Raising a lower bound one operator at a time: one C–Cl σ bond and four lone pairs of the molecule COC(=O)Cl

The molecule C₂H₃ClO₂ (SMILES COC(=O)Cl, with its heavy atoms numbered from the left). Its heavy atoms lie in the xy plane. Bond lengths in Å: C3–Cl 1.75. We keep 10 electrons in 6 atom-centred combinations of RHF/6-31G* orbitals, and freeze the other 38. They are 1 = s(Cl), 2 = sp(C3→Cl), 3 = sp(Cl→C3), 4 = p(O4), 5 = pz(Cl), 6 = p(Cl).

Let a_p and b_p remove an up and a down electron from orbital p, and E_pq = a_p†a_q + b_p†b_q. Then H = Σ h_pq E_pq + ½ Σ (pq|rs) (E_pq E_rs − δ_qr E_ps) is defined by these rounded integrals, with h_pq = h_qp and (pq|rs) = (qp|rs) = (rs|pq). Any others are set to zero. That can drop small repulsion integrals, apart from their mean field, which we add to h. With that and the rounding, this H is only a model of the active space. Energies are in millihartree.
h11 = −4611, h22 = −3762, h33 = −4467, h44 = −3042, h55 = −4109, h66 = −4131, h12 = −88, h13 = −348, h14 = −3, h16 = −22, h23 = −449, h24 = 73, h26 = −21, h34 = 2, h36 = −12, h46 = 17
(11|11) = 617, (11|22) = 299, (11|33) = 506, (11|44) = 186, (11|55) = 512, (11|66) = 521, (22|22) = 800, (22|33) = 444, (22|44) = 365, (22|55) = 339, (22|66) = 333, (33|33) = 648, (33|44) = 235, (33|55) = 502, (33|66) = 505, (44|44) = 767, (44|55) = 207, (44|66) = 207, (55|55) = 517, (55|66) = 466, (66|66) = 530
(12|12) = 7, (13|13) = 65, (15|15) = 100, (16|16) = 104, (23|23) = 18, (24|24) = 7, (25|25) = 6, (35|35) = 45, (36|36) = 45, (56|56) = 29
(11|12) = 20, (11|13) = −32, (11|23) = −8, (11|24) = 6, (11|34) = −5, (11|46) = 4, (22|12) = −45, (22|13) = 58, (22|23) = 31, (22|24) = 21, (22|34) = 5, (22|46) = −6, (33|13) = 69, (33|14) = −4, (33|23) = 36, (33|24) = 12, (44|12) = −17, (44|13) = 23, (44|14) = 6, (44|16) = 12, (44|24) = −8, (44|26) = 9, (44|34) = −7, (44|36) = 9, (44|46) = 6, (55|12) = 4, (55|13) = 29, (55|23) = 10, (55|24) = 7, (55|34) = −4, (66|12) = 4, (66|13) = 27, (66|14) = −4, (66|23) = 9, (66|24) = 7, (66|34) = −5
(12|13) = −14, (13|23) = 17, (15|25) = 5, (15|35) = 32, (16|36) = 32, (23|24) = 4, (25|35) = 5

E₀ is the lowest energy of this finite-basis H for 10 electrons with total spin 0. ⟨H⟩ is linear in the moments γ_pq = ⟨E_pq⟩ and Γ(pq|rs) = ⟨E_pq E_rs⟩ − δ_qr γ_ps, the spin-free one- and two-electron reduced density matrices (RDMs). As H is real, we can take the state to be real, with γ_pq = γ_qp and Γ(pq|rs) = Γ(rs|pq) = Γ(qp|sr). Minimizing ⟨H⟩ over all values of the moments that meet a chosen set of necessary conditions is a semidefinite program, and gives a lower bound (the variational 2-RDM method, or bootstrap).

Our operators are the excitations E_pq, the triplet excitations M_pq = √6 b_p†a_q, the singlet pairs S_pq = b_q a_p + b_p a_q, the triplet pairs T_pq = √6 a_q a_p, the hole pairs S† and T†, and c_p = √2 a_p and c†. The square roots only clear fractions. Averaging a state over all directions of its spin leaves γ and Γ unchanged, so we always do so, for trial states too. Then γ and Γ determine the averages of our operators' products. Normal ordering gives
⟨E_pq†E_rs⟩ = δ_pr γ_qs + Γ(qp|rs)
⟨M_pq†M_rs⟩ = 3δ_pr γ_qs − Γ(qp|rs) − 2Γ(qs|rp)
⟨S_pq†S_rs⟩ = Γ(pr|qs) + Γ(ps|qr)
⟨T_pq†T_rs⟩ = Γ(pr|qs) − Γ(ps|qr)
For holes, add 2δ_pq w_rs + 2δ_rs w_pq − δ_ps w_rq − δ_rq w_ps to each Γ(pq|rs), where w = δ − γ.

The N-representability conditions that we impose are:
- Sum rules, two for the number of electrons and one for the total spin: Σ γ_pp = 10, Σ_r Γ(pq|rr) = 9γ_pq and Σ_r Γ(pr|rq) = −3γ_pq.
- Box bounds: 0 ≤ γ_pp ≤ 2, 0 ≤ Γ(pp|qq) ≤ 4, and any other γ is within ±1 and Γ within ±2.
- ⟨A†A⟩ ≥ 0 for each single operator A above.
- The square O†O has ⟨O†O⟩ ≥ 0 for every real combination O of the operators in a chosen basis, so that their moment matrix ⟨A†B⟩ is positive semidefinite. It has a block for each type of operator, and the constant 1 counts as type E. Complete blocks give the P (S, T), Q (S†, T†) and G (E, M) conditions. With only two holes, Q alone would already be exact.

This H is small enough to diagonalize, so we do that first. To make a trial state, we take the main kets of the exact lowest state, and optimize and round their amplitudes. This trial state, which we don't normalize, gives an upper bound. In its kets, pq creates the singlet pair a_p†b_q† + a_q†b_p†, and pp creates a_p†b_p†.
ψ = 200|11 23 44 55 66⟩ + 189|11 33 44 55 66⟩ + 145|11 22 44 55 66⟩ − 61|11 24 33 55 66⟩ + 59|11 22 34 55 66⟩ + 12|11 22 33 55 66⟩ − 8|22 33 44 55 66⟩ − 7|12 33 44 55 66⟩ − 5|11 22 33 44 55⟩ − 5|13 22 44 55 66⟩ − 4|11 22 33 44 66⟩
Its energy is U ≈ −23902.292, and its correlation energy, counted from the determinant of its most occupied natural orbitals, is 14.5. The orbitals hold 2.00, 0.95, 1.15, 1.90, 2.00 and 2.00 electrons. By the gap we mean U minus the lower bound, and by a gain or loss a rise or fall of the lower bound. We also solve with complete blocks beforehand, and use that bound and E₀ to judge our progress and decide when to stop.

We start from 36 operators, and add 32 by a quick search that, after each solve, takes the candidate with the highest estimated gain per operator. That gives this basis:
Complete blocks: S, T
Block M: M11, M31, M41, M42, M44, M46, M61, M63
Block S†: all but S15†, S16†, S25†, S35†, S36†, S44†, S45†, S46† and S56†
Block T†: T12†, T14†, T16†, T23†, T26†, T34†, T46†
Block c†: all but c5†
The bound is then −23932.16.

At each step we look for single operators or small groups that would rule out the current minimizer, and shortlist them, mainly by cheap estimates that use ψ. We try each candidate by solving again, and keep the one that raises the bound most per operator. Those that we show or work through are picked afterwards: the winner, and a sample that favours large gains and violations. Choices are made before rounding, and ties or very near ties are broken arbitrarily. Gains, losses and computed bounds follow from the rounded gaps, so a very small gain or loss shows as zero. Moments, matrix entries, weights and other diagnostics are each rounded from unrounded values, so they can disagree in the last digits, or show as zero when small. Numbers are computed in floating point unless they are called proved. Proved bounds are rounded outwards, and the windows between them come from the printed numbers, as do percentages. By the minimizer we mean the optimal moments, taken near their analytic centre if they aren't unique.

The dual solution is a certificate: it writes ⟨H⟩ as the bound plus nonnegative terms, such as weighted squares. A term's slack is its value in ψ, so the slacks add up to the gap and show where the bound, or ψ, falls short. In a tight certificate, an operator's square can therefore have a large weight only if the operator nearly annihilates ψ. A certificate's split into squares isn't unique, so squares that we quote in different places can come from different splits.

Step 1. The gap is 29.87. We try 31 candidates, and show 11.
Terms with most slack, taking at most one from each block: the square of T24 − 0.9 T34 − 0.42 T26 + 0.25 T23 + … with weight 10 has 6; the square of M42 + 0.54 M11 + 0.46 M41 + 0.36 M44 + … with weight 22 has 3.9.
(a) The minimizer has Γ(24|34) = −0.41 (−0.03 in ψ; coefficient 0 in ⟨H⟩) and Γ(13|41) = 0.24 (−0.28 in ψ; coefficient 0 in ⟨H⟩). For A = M42, B = M11 and C = M34,
⟨A†A⟩ = 3γ22 − 2Γ(22|44) − Γ(24|42) = 0.25
⟨A†B⟩ = −Γ(11|24) − 2Γ(12|41) = 0.00, ⟨B†B⟩ = 3γ11 − 3Γ(11|11) = 0.01
⟨A†C⟩ = −3Γ(24|34) = 1.22, ⟨B†C⟩ = −Γ(11|34) − 2Γ(13|41) = −0.54, ⟨C†C⟩ = 3γ44 − 2Γ(33|44) − Γ(34|43) = 2.32
So O = A − 0.7B − 0.6C has ⟨O†O⟩ = −0.83, against 0.90 in ψ.
Adding M34 gains 4.86.
(b) The minimizer has Γ(24|46) = 0.55 (0.00 in ψ; coefficient 0 in ⟨H⟩) and Γ(26|44) = −0.26 (0.00 in ψ; coefficient 18 in ⟨H⟩, counting every term with this moment). For A = T24† and B = T46†,
⟨A†A⟩ = 6 − 3γ22 − 3γ44 + Γ(22|44) − Γ(24|42) = 0
⟨A†B⟩ = 3γ26 + Γ(24|46) − Γ(26|44) = 0.91, ⟨B†B⟩ = 6 − 3γ44 − 3γ66 + Γ(44|66) − Γ(46|64) = 0
So O = A − B has ⟨O†O⟩ = −1.8, against 0 in ψ.
Adding T24† gains 14.66.
(c) The minimizer has Γ(16|64) = 0.90 (0.00 in ψ; coefficient 0 in ⟨H⟩), Γ(14|66) = 0.90 (0.00 in ψ; coefficient −8 in ⟨H⟩), γ11 = 2.00, γ66 = 1.98, Γ(11|44) = 3.71, Γ(14|41) = −1.85 and Γ(66|66) = 1.96. For O = M66 + 0.9 M41,
⟨O†O⟩ = [3γ66 − 3Γ(66|66)] + 0.81[3γ11 − 2Γ(11|44) − Γ(14|41)] − 1.8[Γ(14|66) + 2Γ(16|64)] = 0.06 + 0.35 − 4.86 = −4.45, against 0.24 in ψ.
Adding M66 gains 3.05.
Gains from other candidates: E61 and E64 → 2.85; M22 → 3.76; M26 → 0.17; M36 → 0.79; M64 → 3.38; S16† and S46† → 5.91; S46† → 1.80; T36† → 3.81.
We keep T24†, which puts a triplet pair into sp(C3→Cl) and p(O4). Since T24† puts an electron into the nearly full p(O4), it nearly annihilates ψ, and its square averages to about 0 there. The new certificate has T24† in the square of T24† − 0.04 T14† − 0.03 T34† + …, with weight 241, and its cross terms with T24† supply −18 of the coefficient −34 of Γ(12|44) in ⟨H⟩.

Step 2. The gap is 15.21. We try 30 candidates.
Slack in each block or other part of the certificate, leaving out any that rounds to zero: single operators 0.6, M 2.9, S 7.4, S† 0.7, T 2.6, c† 1.0.
The off-diagonal moments that lower the minimizer's energy most, relative to ψ, are Γ(14|66) = 0.94 (0.00 in ψ; coefficient −8 in ⟨H⟩), Γ(34|66) = 1.22 (0.57 in ψ; coefficient −10 in ⟨H⟩) and Γ(13|32) = −0.12 (−0.01 in ψ; coefficient 34 in ⟨H⟩).
As a check, we then solve for each operator not yet in block M, with these gains: M12 → 0.31; M13 → 0.09; M14 → 0.30; M15 → 0.00; M16 → 3.37; M21 → 0.99; M22 → 0.91; M23 → 1.22; M24 → 0.90; M25 → 0.00; M26 → 0.03; M32 → 0.33; M33 → 0.72; M34 → 1.75; M35 → 0.00; M36 → 0.76; M43 → 1.06; M45 → 0.00; M51 → 0.00; M52 → 0.00; M53 → 0.00; M54 → 0.00; M55 → 3.61; M56 → 0.00; M62 → 1.23; M64 → 3.87; M65 → 0.00; M66 → 3.31.
And for each not yet in block S†: S15† → 0.00; S16† → 1.48; S25† → 0.00; S35† → 0.00; S36† → 0.34; S44† → 3.59; S45† → 0.00; S46† → 0.55; S56† → 0.00.
And for each not yet in block T†: T13† → 1.95; T15† → 0.00; T25† → 0.00; T35† → 0.00; T36† → 2.09; T45† → 0.00; T56† → 0.00.
The best of these is also the best of our candidates. We keep M64, which moves an electron from p(O4) to p(Cl) and flips its spin. Since M64 puts an electron into the nearly full p(Cl), it nearly annihilates ψ, and its square averages to only 0.0010 there. The new certificate has M64 in the square of M64 − 0.23 M11 + 0.08 M61 + 0.05 M63 + …, with weight 11, and its cross terms with M64 supply −3.2 of the coefficient −8 of Γ(14|66) in ⟨H⟩.

Step 3. The gap is 11.34. We try 30 candidates, and show 12.
Slack by part: single operators 0.6, M 2.7, S 3.8, S† 0.9, T 2.1, c† 1.2.
Terms with most slack: the square of M42 + 0.78 M44 − 0.76 M11 − 0.69 M61 + … with weight 8.5 has 2.6; the square of S24 − 0.79 S34 + 0.73 S22 − 0.58 S23 + … with weight 16 has 1.4; the square of c1† + 0.72 c2† + 0.59 c3† − 0.58 c4† + … with weight 146 has 0.9.
(a) The minimizer has Γ(24|34) = −0.39 (−0.03 in ψ; coefficient 0 in ⟨H⟩) and Γ(34|34) = −0.27 (0.02 in ψ; coefficient 0 in ⟨H⟩). For A = S44†, B = S23† and C = S33†,
⟨A†A⟩ = 4 − 4γ44 + 2Γ(44|44) = 0
⟨A†B⟩ = 2Γ(24|34) = −0.77, ⟨B†B⟩ = 2 − γ22 − γ33 + Γ(22|33) + Γ(23|32) = 1.08
⟨A†C⟩ = 2Γ(34|34) = −0.54, ⟨B†C⟩ = −2γ23 + 2Γ(23|33) = −0.73, ⟨C†C⟩ = 4 − 4γ33 + 2Γ(33|33) = 0.50
So O = A + 0.7B + 0.7C has ⟨O†O⟩ = −1.8, against 0.02 in ψ.
Adding S44† gains 3.47.
(b) The minimizer has γ24 = −0.347 (−0.318 in ψ; coefficient 146 in ⟨H⟩) and Γ(22|24) = −0.190 (−0.165 in ψ; coefficient 42 in ⟨H⟩). For A = M42, B = M22, C = M44 and D = M46,
⟨A†A⟩ = 3γ22 − 2Γ(22|44) − Γ(24|42) = 0.194
⟨A†B⟩ = −3Γ(22|24) = 0.57, ⟨B†B⟩ = 3γ22 − 3Γ(22|22) = 1.79
⟨A†C⟩ = 3γ24 − 3Γ(24|44) = −0.19, ⟨B†C⟩ = −Γ(22|44) − 2Γ(24|42) = −0.17, ⟨C†C⟩ = 3γ44 − 3Γ(44|44) = 0.37
⟨A†D⟩ = 3γ26 − Γ(24|46) − 2Γ(26|44) = 0.15, ⟨B†D⟩ = −Γ(22|46) − 2Γ(24|62) = 0.01, ⟨C†D⟩ = 3γ46 − 3Γ(44|46) = −0.02, ⟨D†D⟩ = 3γ66 − 2Γ(44|66) − Γ(46|64) = 0.34
So O = A − 0.3B + 0.3C − 0.3D has ⟨O†O⟩ = −0.091, against 0.063 in ψ.
Adding M22 gains 1.35.
Gains from other candidates: E52 and E53 → 1.35; M13 → 0.03; M16 → 0.15; M26 → 0.24; M32 → 0.36; M33 → 1.11; M34 → 1.62; M62 → 0.94; S46† → 0.69; T36† → 1.59.
We keep S44†, which puts a singlet pair into p(O4). To see why S44† and S23† go together, note that S44†|11 22 33 55 66⟩ = −S23†|11 23 44 55 66⟩. These kets have amplitudes 12 and 200 in ψ, so they cancel in S44† + 0.06 S23†. Its square averages to 0 in ψ, against 0.0038 for S44† alone. The new certificate has S44† in the square of S44† + 0.03 S23† − 0.019 S24† + …, with weight 174, and its cross terms with S44† supply −13 of the coefficient −16 of Γ(24|44) in ⟨H⟩.

Step 4. The gap is 7.87. We try 28 candidates, and show 13.
Terms with most slack: the square of M61 − 0.68 M42 + 0.51 M46 + 0.46 M63 + … with weight 8.6 has 1.5; the square of S26 − 0.83 S36 + 0.23 S46 − 0.17 S16 + … with weight 9.5 has 1.0; the square of c1† + 0.74 c2† + 0.62 c3† − 0.6 c4† + … with weight 133 has 0.9.
(a) The minimizer has Γ(46|66) = 0.12 (0.00 in ψ; coefficient 0 in ⟨H⟩), γ44 = 1.88, γ46 = 0.00, γ66 = 1.992, Γ(44|66) = 3.76, Γ(46|64) = −1.87 and Γ(66|66) = 1.99. For O = S46† − S66†,
⟨O†O⟩ = [2 − γ44 − γ66 + Γ(44|66) + Γ(46|64)] + [4 − 4γ66 + 2Γ(66|66)] − 2[2Γ(46|66) − 2γ46] = 0.02 + 0.01 − 0.48 = −0.45, against 0.001 in ψ.
Adding S46† gains 2.23.
(b) The minimizer has Γ(24|46) = −0.10 (0.00 in ψ; coefficient 0 in ⟨H⟩) and Γ(26|44) = −0.035 (0.000 in ψ; coefficient 18 in ⟨H⟩). For A = M42, B = M46 and C = M22,
⟨A†A⟩ = 3γ22 − 2Γ(22|44) − Γ(24|42) = 0.18
⟨A†B⟩ = 3γ26 − Γ(24|46) − 2Γ(26|44) = 0.23, ⟨B†B⟩ = 3γ66 − 2Γ(44|66) − Γ(46|64) = 0.33
⟨A†C⟩ = −3Γ(22|24) = 0.54, ⟨B†C⟩ = −Γ(22|46) − 2Γ(24|62) = 0.01, ⟨C†C⟩ = 3γ22 − 3Γ(22|22) = 1.79
So O = A − 0.5B − 0.3C has ⟨O†O⟩ = −0.13, against 0.074 in ψ.
Adding M22 gains 0.91.
Gains from other candidates: E25 and E35 → 1.27; E51, E53 and E54 → 1.25; E52 and E53 → 1.44; M32 → 0.25; M34 → 0.53; M36 → 0.01; M43, M55 and M66 → 2.09; M62 → 1.52; M66 → 0.12; T13† → 1.79; T36† → 1.53.
We keep S46†, which puts a singlet pair into p(O4) and p(Cl). The new certificate has S46† in the square of S14† + 0.77 S24† + 0.76 S34† + 0.73 S46† + 0.19 S26† + …, with weight 8.0, and its cross terms with S46† supply 2.2 of the coefficient 14 of Γ(24|66) in ⟨H⟩.

Step 5. The gap is 5.64. We try 28 candidates.
Terms with most slack: the square of S26 − 0.87 S36 + 0.18 S46 + 0.15 S23 + … with weight 11 has 1.1; the square of c1† + 0.66 c2† + 0.56 c3† − 0.53 c4† + … with weight 163 has 0.8.
Off the diagonal, the energy is lowered most by Γ(13|32) = −0.15 (−0.01 in ψ; coefficient 34 in ⟨H⟩), Γ(34|66) = 0.83 (0.57 in ψ; coefficient −10 in ⟨H⟩) and Γ(12|55) = −0.29 (−0.01 in ψ; coefficient 8 in ⟨H⟩).
As a check, we then solve for each operator not yet in block M, with these gains: M12 → 0.06; M13 → 0.01; M14 → 0.06; M15 → 0.00; M16 → 0.01; M21 → 0.29; M22 → 0.00; M23 → 0.06; M24 → 0.30; M25 → 0.00; M26 → 0.03; M32 → 0.23; M33 → 0.26; M34 → 0.30; M35 → 0.00; M36 → 0.00; M43 → 0.36; M45 → 0.00; M51 → 0.00; M52 → 0.00; M53 → 0.00; M54 → 0.00; M55 → 0.38; M56 → 0.00; M62 → 0.54; M65 → 0.00; M66 → 0.00.
And for each not yet in block S†: S15† → 0.00; S16† → 0.67; S25† → 0.00; S35† → 0.00; S36† → 1.23; S45† → 0.00; S56† → 0.00.
And for each not yet in block T†: T13† → 1.50; T15† → 0.00; T25† → 0.00; T35† → 0.00; T36† → 1.39; T45† → 0.00; T56† → 0.00.
The best of these is also the best of our candidates. We keep T13†, which puts a triplet pair into s(Cl) and sp(Cl→C3).

In tables, O combines the new operators, and perhaps some already in the basis, so that its square has a negative average at the minimizer.

Step 6. The gap is 4.14. We try 26 candidates, and show 9.
Terms with most slack: the square of S26 − 0.87 S36 + 0.17 S46 − 0.1 S16 + … with weight 14 has 1.3; the square of c1† + 0.5 c2† − 0.46 c4† + 0.4 c3† + … with weight 299 has 0.6; the square of T25 − 0.89 T35 + 0.17 T45 + 0.04 T15 with weight 2.3 has 0.5.
The minimizer has Γ(12|66) = 0.15 (−0.01 in ψ; coefficient 8 in ⟨H⟩), Γ(16|62) = 0.14 (0.00 in ψ; coefficient 0 in ⟨H⟩), γ11 = 2.00, γ12 = 0.00, γ22 = 0.96, Γ(11|66) = 3.99, Γ(16|61) = −2.00, Γ(22|66) = 1.91 and Γ(26|62) = −0.96. For O = M61 + M62,
⟨O†O⟩ = [3γ11 − 2Γ(11|66) − Γ(16|61)] + [3γ22 − 2Γ(22|66) − Γ(26|62)] + 2[3γ12 − 2Γ(12|66) − Γ(16|62)] = 0.02 + 0.02 − 0.88 = −0.84, against 0.002 in ψ.
Adding M62 gains 0.28.
Other candidates:
add | O | ⟨O†O⟩ | in ψ | gain
E62, E63 | E62 − E63 | −0.36 | 0.001 | 1.36
M23 | M64 − 0.6 M42 + 0.2 M23 | −0.021 | 0.0092 | 0.01
M43 | M63 − 0.7 M43 + 0.5 M42 | −0.10 | 0.012 | 0.00
M55 | M55 − M61 | −0.48 | 0.001 | 0.05
M66 | M61 + M66 | −0.53 | 0.001 | 0.02
S16† | S16† − S26† | −0.58 | 0 | 0.28
S36† | S36† + S46† | −0.55 | 0 | 1.20
T36† | T36† − T46† | −1.7 | 0 | 1.54
We keep T36†, which puts a triplet pair into sp(Cl→C3) and p(Cl). The new certificate has T36† in the square of T36† + 0.009 T26† + …, with weight 223, and its cross terms with T36† supply 4.0 of the coefficient 18 of Γ(23|66) in ⟨H⟩.

Step 7. The gap is 2.600. We try 25 candidates, and show 8.
Slack by part: M 0.13, S 1.74, S† 0.20, c† 0.53.
Terms with most slack: the square of S26 − 0.88 S36 + 0.3 S46 − 0.16 S16 + … with weight 10 has 0.9; the square of c1† + 0.48 c2† − 0.47 c4† + 0.38 c3† + … with weight 307 has 0.5.
Off the diagonal, the energy is lowered most by Γ(15|52) = −0.16 (0.00 in ψ; coefficient 10 in ⟨H⟩), Γ(12|55) = −0.16 (−0.01 in ψ; coefficient 8 in ⟨H⟩), γ12 = 0.001 (−0.004 in ψ; coefficient −176 in ⟨H⟩) and Γ(13|33) = 0.0157 (0.0190 in ψ; coefficient 138 in ⟨H⟩).
add | O | ⟨O†O⟩ | in ψ | gain
E12, E55, E66 | E12 + 0.7 E55 − 0.7 E66 | −0.44 | 0.003 | 1.393
E51, E52 | E51 + E52 | −0.32 | <0.001 | 1.411
M12, M55 | M12 − M55 | −1.0 | <0.01 | 1.577
M21 | M63 + 0.5 M31 + 0.4 M21 | −0.036 | 0.028 | 0.237
M62 | M61 + M62 | −1.0 | <0.01 | 1.532
S15†, S25† | S15† + S25† | −0.65 | 0 | 1.413
S16† | S16† − S26† | −0.64 | 0 | 1.399
S36† | S36† − S66† | −0.018 | 0.0007 | 0.010
We keep M62, which moves an electron from sp(C3→Cl) to p(Cl) and flips its spin.

Step 8. The gap is 1.068. We try 25 candidates, and show 8.
Terms with most slack: the square of c1† − 0.48 c4† + 0.47 c2† + 0.36 c3† + … with weight 318 has 0.46; the square of S23 − 0.79 S22 − 0.46 S33 − 0.26 S24 + … with weight 123 has 0.31; the square of S23† + 0.95 S11† + 0.87 S22† − 0.83 S24† + … with weight 40 has 0.13.
(a) The minimizer has Γ(15|65) = 0.04 (0.00 in ψ; coefficient 0 in ⟨H⟩). For A = S16† and B = S55†,
⟨A†A⟩ = 2 − γ11 − γ66 + Γ(11|66) + Γ(16|61) = 0
⟨A†B⟩ = 2Γ(15|65) = 0.08, ⟨B†B⟩ = 4 − 4γ55 + 2Γ(55|55) = 0.00
So O = A − B has ⟨O†O⟩ = −0.16, against less than 0.001 in ψ.
Adding S16† gains 0.009. The new minimizer satisfies this square mainly by moving Γ(15|65) from 0.039 to 0.
(b) The minimizer has Γ(12|62) = 0.009 (0.000 in ψ; coefficient 0 in ⟨H⟩) and Γ(12|63) = 0.005 (0.000 in ψ; coefficient 0 in ⟨H⟩). For A = M62, B = M31 and C = M21,
⟨A†A⟩ = 3γ22 − 2Γ(22|66) − Γ(26|62) = 0.002
⟨A†B⟩ = −2Γ(12|63) − Γ(13|62) = −0.016, ⟨B†B⟩ = 3γ11 − 2Γ(11|33) − Γ(13|31) = 2.55
⟨A†C⟩ = −3Γ(12|62) = −0.026, ⟨B†C⟩ = −2Γ(11|23) − Γ(12|31) = −2.782, ⟨C†C⟩ = 3γ11 − 2Γ(11|22) − Γ(12|21) = 3.14
So O = A + 0.36B + 0.3C has ⟨O†O⟩ = −0.013, against 0.013 in ψ.
Adding M21 gains 0.210.
(c) The minimizer has Γ(15|65) = 0.039 (0.00 in ψ; coefficient 0 in ⟨H⟩), γ11 = 2.00, γ55 = 2.000, Γ(15|15) = 0.00, Γ(15|51) = −1.997, Γ(15|56) = −0.02 and Γ(56|65) = −1.999. For O = E65 − 0.9 E51 + 0.4 E15,
⟨O†O⟩ = [γ55 + Γ(56|65)] + 0.81[γ11 + Γ(15|51)] + 0.16[γ55 + Γ(15|51)] − 1.8Γ(15|65) + 0.8Γ(15|56) − 0.72Γ(15|15) = 0.001 + 0.002 + 0.000 − 0.070 − 0.016 + 0.000 = −0.083, against 0.0005 in ψ.
Adding E15, E51 and E65 gains 0.000. The new minimizer satisfies this square mainly by moving Γ(15|65) from 0.039 to 0.
Gains from other candidates: E52 and E53 → 0.233; E53 and E54 → 0.284; M24 → 0.160; M43 → 0.004; M51 and M65 → 0.000.
We keep M21, which moves an electron from s(Cl) to sp(C3→Cl) and flips its spin. The operator M21 − 3.3 M41 puts an electron into the combination of orbitals φ2 − 3.3φ4 (where φ_p is orbital p), which already holds 2.00 electrons. So its square averages to only 0.025 in ψ, against 3.1 for M21 alone. The new certificate has M21 in the square of M11 − 0.5 M41 + 0.43 M21 + 0.31 M31 + …, with weight 116.

Step 9. The gap is 0.858. We try 24 candidates.
Off the diagonal, the energy is lowered most by γ12 = 0.000 (−0.004 in ψ; coefficient −176 in ⟨H⟩), Γ(13|33) = 0.015 (0.019 in ψ; coefficient 138 in ⟨H⟩) and γ24 = −0.3201 (−0.3175 in ψ; coefficient 146 in ⟨H⟩).
As a check, we then solve for each operator not yet in block M, with these gains: M12 → 0.283; M13 → 0.148; M14 → 0.088; M15 → 0.000; M16 → 0.010; M22 → 0.079; M23 → 0.065; M24 → 0.197; M25 → 0.000; M26 → 0.012; M32 → 0.022; M33 → 0.040; M34 → 0.034; M35 → 0.000; M36 → 0.003; M43 → 0.021; M45 → 0.000; M51 → 0.000; M52 → 0.000; M53 → 0.000; M54 → 0.000; M55 → 0.208; M56 → 0.000; M65 → 0.000; M66 → 0.001.
And for each not yet in block S†: S15† → 0.000; S16† → 0.006; S25† → 0.000; S35† → 0.000; S36† → 0.018; S45† → 0.000; S56† → 0.000.
The best of these is also the best of our candidates. We keep M12, which moves an electron from sp(C3→Cl) to s(Cl) and flips its spin. The new certificate has M12 in the square of M12 + 0.89 M11 − 0.76 M41 + 0.55 M21 + …, with weight 64.

Step 10. The gap is 0.575. We try 23 candidates, and show 10.
Slack by part: M 0.26, S 0.25, S† 0.04, c† 0.03.
Terms with most slack: the square of S23 − 0.78 S22 − 0.47 S33 − 0.27 S24 + … with weight 124 has 0.25; the square of M11 + 0.99 M12 − 0.78 M41 + 0.59 M21 + … with weight 60 has 0.17.
(a) The minimizer has Γ(26|44) = 0.012 (0.000 in ψ; coefficient 18 in ⟨H⟩). For A = M44, B = M64, C = M11 and D = M24,
⟨A†A⟩ = 3γ44 − 3Γ(44|44) = 0.29217
⟨A†B⟩ = −3Γ(44|46) = −0.00397, ⟨B†B⟩ = 3γ44 − 2Γ(44|66) − Γ(46|64) = 0.00150
⟨A†C⟩ = −Γ(11|44) − 2Γ(14|41) = −0.00283, ⟨B†C⟩ = −Γ(11|46) − 2Γ(14|61) = 0.00001, ⟨C†C⟩ = 3γ11 − 3Γ(11|11) = 0.0051
⟨A†D⟩ = −3Γ(24|44) = 0.93060, ⟨B†D⟩ = −Γ(24|46) − 2Γ(26|44) = −0.01762, ⟨C†D⟩ = −Γ(11|24) − 2Γ(12|41) = −0.0011, ⟨D†D⟩ = 3γ44 − 2Γ(22|44) − Γ(24|42) = 2.9872
So O = A − 0.9B + 0.5C − 0.32D has ⟨O†O⟩ = −0.00052, against 0.0027 in ψ.
Adding M24 gains 0.171.
(b) The minimizer has Γ(15|65) = −0.27 (0.00 in ψ; coefficient 0 in ⟨H⟩). For A = S16† and B = S55†,
⟨A†A⟩ = 2 − γ11 − γ66 + Γ(11|66) + Γ(16|61) = 0
⟨A†B⟩ = 2Γ(15|65) = −0.53, ⟨B†B⟩ = 4 − 4γ55 + 2Γ(55|55) = 0.00
So O = A + B has ⟨O†O⟩ = −1.1, against less than 0.01 in ψ.
Adding S16† gains 0.043.
Gains from other candidates: E51 and E54 → 0.067; E53 and E54 → 0.249; M22 → 0.109; M34 → 0.057; M51, M56 and M65 → 0.001; M51 and M65 → 0.000; M55 → 0.151; M66 → 0.002.
We keep M24, which moves an electron from p(O4) to sp(C3→Cl) and flips its spin. The operator M24 − 3.3 M44 puts an electron into the combination of orbitals φ2 − 3.3φ4, which already holds 2.00 electrons. So its square averages to only 0.009 in ψ, against 3.0 for M24 alone. The new certificate has M24 in the square of M11 + 0.49 M44 + 0.2 M31 − 0.15 M24 + …, with weight 160.

Step 11. The gap is 0.404. We try 22 candidates, and show 12.
Terms with most slack: the square of S23 − 0.78 S22 − 0.46 S33 − 0.24 S24 + … with weight 128 has 0.24; the square of M11 + 0.43 M12 + 0.31 M21 + 0.29 M31 + … with weight 169 has 0.08.
(a) The minimizer has Γ(23|26) = 0.004 (0.000 in ψ; coefficient 0 in ⟨H⟩). For A = M62, B = M42, C = M23 and D = M24,
⟨A†A⟩ = 3γ22 − 2Γ(22|66) − Γ(26|62) = 0.0016
⟨A†B⟩ = −2Γ(22|46) − Γ(24|62) = −0.00181, ⟨B†B⟩ = 3γ22 − 2Γ(22|44) − Γ(24|42) = 0.1423
⟨A†C⟩ = −3Γ(23|26) = −0.0129, ⟨B†C⟩ = −3Γ(23|24) = 0.4359, ⟨C†C⟩ = 3γ33 − 2Γ(22|33) − Γ(23|32) = 1.548
⟨A†D⟩ = −3Γ(24|26) = 0.0060, ⟨B†D⟩ = −3Γ(24|24) = −0.086, ⟨C†D⟩ = 3γ34 − 2Γ(22|34) − Γ(23|42) = 0.490, ⟨D†D⟩ = 3γ44 − 2Γ(22|44) − Γ(24|42) = 2.99
So O = A − 0.9B + 0.29C − 0.07D has ⟨O†O⟩ = −0.0016, against 0.0021 in ψ.
Adding M23 gains 0.138.
(b) The minimizer has Γ(15|56) = −0.0024 (0.0000 in ψ; coefficient 0 in ⟨H⟩) and Γ(16|55) = −0.0016 (0.0000 in ψ; coefficient 0 in ⟨H⟩). For A = M55 and B = M61,
⟨A†A⟩ = 3γ55 − 3Γ(55|55) = 0
⟨A†B⟩ = −2Γ(15|56) − Γ(16|55) = 0.0064, ⟨B†B⟩ = 3γ11 − 2Γ(11|66) − Γ(16|61) = 0.001
So O = A − 0.9B has ⟨O†O⟩ = −0.011, against 0.0008 in ψ.
Adding M55 gains 0.049.
Gains from other candidates: E51 and E54 → 0.015; E53 and E54 → 0.177; M13 → 0.032; M22 → 0.112; M23, M43 and M55 → 0.285; M33 → 0.134; M43 → 0.126; M51 and M65 → 0.000; S16† → 0.032; S36† → 0.011.
We keep M23, which moves an electron from sp(Cl→C3) to sp(C3→Cl) and flips its spin. Note that M42|11 22 34 55 66⟩ = M23|11 33 44 55 66⟩. These kets have amplitudes 59 and 189 in ψ, so they cancel in M42 − 0.31 M23. Its square averages to 0.020 in ψ, against 0.14 for M42 alone. The new certificate has M23 in the square of M12 + 0.64 M42 − 0.43 M41 − 0.17 M23 + 0.11 M24 + …, with weight 65, and its cross terms with M23 supply 5.0 of the coefficient 10 of Γ(22|34) in ⟨H⟩.

With 11 operators added, the bound is −23902.558 and the gap is 0.266. We stop here, because little is left to gain in this way.

Gains from completing one block: E → 0.249; M → 0.249; S† → 0.249; T† → 0.000.
Completing every block, which gives all of P, Q and G, would leave a gap of 0.017. Adding the T1 and T2 conditions as well, ⟨O†O + OO†⟩ ≥ 0 for every cubic O, would leave 0.017.

To see which of the first 10 choices still matter, we take each out of the final basis in turn:
operators | gain when added | loss if removed now
T24† | 14.66 | 0.569
M64 | 3.87 | 3.61
S44† | 3.47 | 1.028
S46† | 2.23 | 0.420
T13† | 1.50 | 0.987
T36† | 1.54 | 2.646
M62 | 1.532 | 1.450
M21 | 0.210 | 0.608
M12 | 0.283 | 0.350
M24 | 0.171 | 0.180

The sum-of-squares certificate for the conditions that we chose, rounded to rational numbers and verified in exact arithmetic, proves E₀ ≥ −23902.559. These are some of its main squares:
weight | operator | slack
238 | M11 + 0.24 M21 + 0.23 M44 + 0.22 M31 + … | 0.043
212 | S24† + 0.36 S12† − 0.23 S14† + 0.19 S23† + … | <0.0001
168 | S33† + 0.45 S23† − 0.26 S22† + 0.08 S34† + … | 0.001
137 | S22† + 0.91 S23† − 0.23 S12† + 0.19 S14† + … | 0.003
129 | S23 − 0.74 S22 − 0.49 S33 − 0.27 S24 + … | 0.164
72 | M12 + 0.58 M42 − 0.38 M41 + 0.23 M21 + … | 0.008
The operator M21 + 1.1 M31 puts an electron into the bonding combination of sp(C3→Cl) and sp(Cl→C3), φ2 + 1.1φ3, which already holds 1.98 electrons. So its square averages to only 0.10 in ψ, against 3.1 for M21 alone.

With the trial state, we have proved −23902.559 ≤ E₀ ≤ −23902.292, a window of 0.267, or 1.8% of ψ's correlation energy. Our earlier diagonalization gave E₀ ≈ −23902.309, so the lower bound is off by 0.250 and the upper by 0.017.